Boundary terms in a cluster bound for the t–J model on the hyperhoneycomb lattice at n = 1/2

Spin-½ electrons move on an infinite three-dimensional lattice with sites A, B, C and D in each cell, and the operators c are projected so that no site is doubly occupied. Each cell's bonds, with the far end's cell offset in brackets, are of two types:
  α (zigzag chains): A–B, C–D, B–A(1,0,0), D–C(0,1,0)
  β (between chains): B–C, D–A(0,0,1)
Each site has three bonds.

  H = Σ_bonds [−t T_ij + J(S_i·S_j − (1/4) n_i n_j)],

with T_ij = Σ_σ (c†_iσ c_jσ + h.c.), n_i = n_i↑ + n_i↓ and S_i the spin at i. Here t = 1 and J = 1. There are n = 1/2 electrons per site, or 2 per cell, and e is the ground-state energy per site.

Take the cluster A001 B001 C001 D100 A101 B101, with sites numbered 1 to 6 in that order. Sites are named by position, so B100 is site B of cell (1,0,0). Which equalities between the means of equivalent operators raise its lower bound on e most, once the weights of H's own terms are optimized?

Bounds are rounded outwards (lower ones down, upper ones up). Gaps and percentages come from the printed numbers.

Averaging a ground state over the lattice's symmetries keeps its energy and gives equivalent terms equal means. All sites are equivalent. So if a cluster operator h has the same total coefficient, for each type of term, as one cell of H − μ Σ n_i, then 4e − 2μ = ⟨h⟩, which is at least the lowest level λ of h over all sectors of particle number and Sᶻ. Each bound has its own best μ, and a cluster's means refer to a mixture of the lowest states of h with the right density. The cluster has the bonds α 12 25 56, β 23 45. Equal weights give
  h = −(4/3)(T_12 + T_25 + T_56) − (T_23 + T_45) + (4/3)(S_1·S_2 + S_2·S_5 + S_5·S_6) − (1/3)(n_1 n_2 + n_2 n_5 + n_5 n_6) + (S_2·S_3 + S_4·S_5) − 0.25(n_2 n_3 + n_4 n_5) − μ[(2/3)(n_1 + n_2 + n_3 + n_4 + n_5 + n_6)],
and e ≥ −1.1538 at μ ≈ −0.69. The largest sector has 90 states. Some of the means that should agree are (uncertified)
  T_12 0.659, T_25 0.453;
  S_1·S_2 −0.135, S_2·S_5 −0.099;
  n_1 n_2 0.210, n_2 n_5 0.331;
  n_1 0.494, n_2 0.606, n_3 0.400.
The optimized weights, at μ = −0.84, round to
  h = −1.91(T_12 + T_56)/2 − 2.09 T_25 − 2(T_23 + T_45)/2 + 1.44(S_1·S_2 + S_5·S_6)/2 + 2.56 S_2·S_5 + 2(S_2·S_3 + S_4·S_5)/2 − 0.48(n_1 n_2 + n_5 n_6)/2 − 0.52 n_2 n_5 − 0.5(n_2 n_3 + n_4 n_5)/2 + 0.25(n_1 + n_6)/2 + 2.77(n_2 + n_5)/2 + 0.34(n_3 + n_4)/2.
With 0, 1, 2, … electrons the lowest levels are about 0.00, −1.73, −2.67, −2.730, −2.720, −2.10, −0.70. The proved minimum gives e ≥ [−2.7298 − 0.84 × 2]/4 ≥ −1.1025.

Upper bounds come from trial states. Uncorrelated sites, filled at random, have energy −0.09375. A Fermi sea with one fixed spin direction on each site (a net spin of 0.25 per site) gives e ≤ −0.7695. Separate rods holding 5/6 of the bonds, in matrix-product states of bond dimension 120, give e ≤ −0.8421. A gap is the distance from a lower bound to −0.8421, relative to the energy −0.09375 + 0.8421 ≈ 0.7484 gained over the uncorrelated sites.

If operators F and G are equivalent in the lattice, a multiple of F − G may be added to h, and the best one forces ⟨F⟩ = ⟨G⟩. Below, operators are averaged over the permutations generated by (1 6)(2 5)(3 4). We write S_ij = ½ c†_i σ c_j + h.c. (σ being the Pauli matrices). For the five types of operator whose means disagree most, among simple ones on up to three orbitals, imposing just the most violated relation gives
  T_13 − T_24, with mean 0.298: e ≥ −1.0811;
  n_2 T_13 − n_2 T_35, with mean 0.191: e ≥ −1.0726;
  n_2 T_46 − n_1 T_35, with mean 0.151: e ≥ −1.0802;
  S_3·S_25 − S_3·S_12, with mean 0.086: e ≥ −1.0809;
  S_2·S_45 − S_1·S_23, with mean 0.082: e ≥ −1.0829.
Each step below makes such trials and keeps the best, reoptimizing all coefficients. An arrow is a translation, and ~ another symmetry.
step | F | G | their sites | ⟨F⟩, ⟨G⟩ before | both after | lower bound | its rise as a share of the starting gap
1 | n_2 T_13 | n_2 T_35 | B001 A001 C001 ~ B001 C001 A101 | 0.334, 0.143 | 0.186 | −1.0726 | 11%
2 | n_2 n_3 n_5 | n_1 n_2 n_3 | B001 C001 A101 ~ A001 B001 C001 | 0.040, 0.030 | 0.041 | −1.0719 | 0.3%
3 | n_2 S_3·S_5 | n_2 S_1·S_3 | B001 C001 A101 ~ B001 A001 C001 | −0.001, −0.011 | 0.0001 | −1.0712 | 0.3%
4 | S_2·S_56 | S_1·S_25 | B001 A101 B101 ~ A001 B001 A101 | −0.068, −0.076 | −0.077 | −1.0705 | 0.3%
5 | n_3 T_25 | n_3 T_12 | C001 B001 A101 ~ C001 A001 B001 | 0.290, 0.277 | 0.286 | −1.0704 | 0.04%
6 | S_2·S_4 | S_1·S_3 | B001 D100 ~ A001 C001 | −0.077, −0.085 | −0.078 | −1.0702 | 0.1%
7 | S_2·S_35 | S_2·S_13 | B001 C001 A101 ~ B001 A001 C001 | −0.159, −0.166 | −0.162 | −1.0698 | 0.2%
8 | T_13 | T_24 | A001 C001 ~ B001 D100 | 0.432, 0.422 | 0.426 | −1.0695 | 0.1%
9 | n_1 T_35 | n_2 T_46 | A001 C001 A101 ~ B001 D100 B101 | 0.213, 0.204 | 0.205 | −1.0693 | 0.1%

Optimizing the weights of H's terms imposes 5 relations and gives −1.1025. Whole families add to that:
family | more relations | lower bound | share of that gap closed
+ n_k T_ij | 5 | −1.0719 | 12%
+ S_k·S_ij | 5 | −1.0770 | 10%
+ n_k S_i·S_j | 5 | −1.0806 | 8.4%
+ T_ij | 1 | −1.0811 | 8.2%
+ S_i·S_j | 1 | −1.0852 | 6.6%
+ n_k n_i n_j | 1 | −1.0959 | 2.5%
+ n_i n_j | 1 | −1.0963 | 2.4%
+ the families on up to two orbitals together | 3 | −1.0718 | 12%
+ the families on up to three orbitals together | 19 | −1.0684 | 13%
The single families' largest mismatches at the optimized weights are n_2 T_13 0.334 against n_2 T_35 0.143; S_3·S_25 −0.134 against S_3·S_12 −0.220; n_1 S_3·S_5 −0.004 against n_2 S_4·S_6 −0.042; T_13 0.669 against T_24 0.371; S_2·S_4 −0.042 against S_1·S_3 −0.122; n_2 n_3 n_5 0.045 against n_1 n_2 n_3 0.017; n_2 n_4 0.222 against n_1 n_3 0.165.
The last row took 0.1 s from a warm start, and the nine chosen relations reach 97% of its gain over their starting point.

The gap 0.2263 of the best bound splits among the terms of H by the difference of their uncertified means:
term | coefficient per site | mean in the bound | in the best trial state | part of the gap
T_ij on α bonds | −1 | 0.571 | 0.408 | 0.163
S_i·S_j on α bonds | 1 | −0.079 | −0.062 | 0.017
n_i n_j on α bonds | −0.25 | 0.187 | 0.205 | −0.005
T_ij on β bonds | −0.5 | 0.595 | 0.514 | 0.041
S_i·S_j on β bonds | 0.5 | −0.101 | −0.077 | 0.012
n_i n_j on β bonds | −0.125 | 0.184 | 0.199 | −0.002

Result: −1.0684 ≤ e ≤ −0.8421, a gap of 30%. The lower bound comes from adding the families on up to three orbitals together, by a separate certificate that is not shown. The best mean-field energy found, −0.7695, is too high by 0.0726 to 0.2989.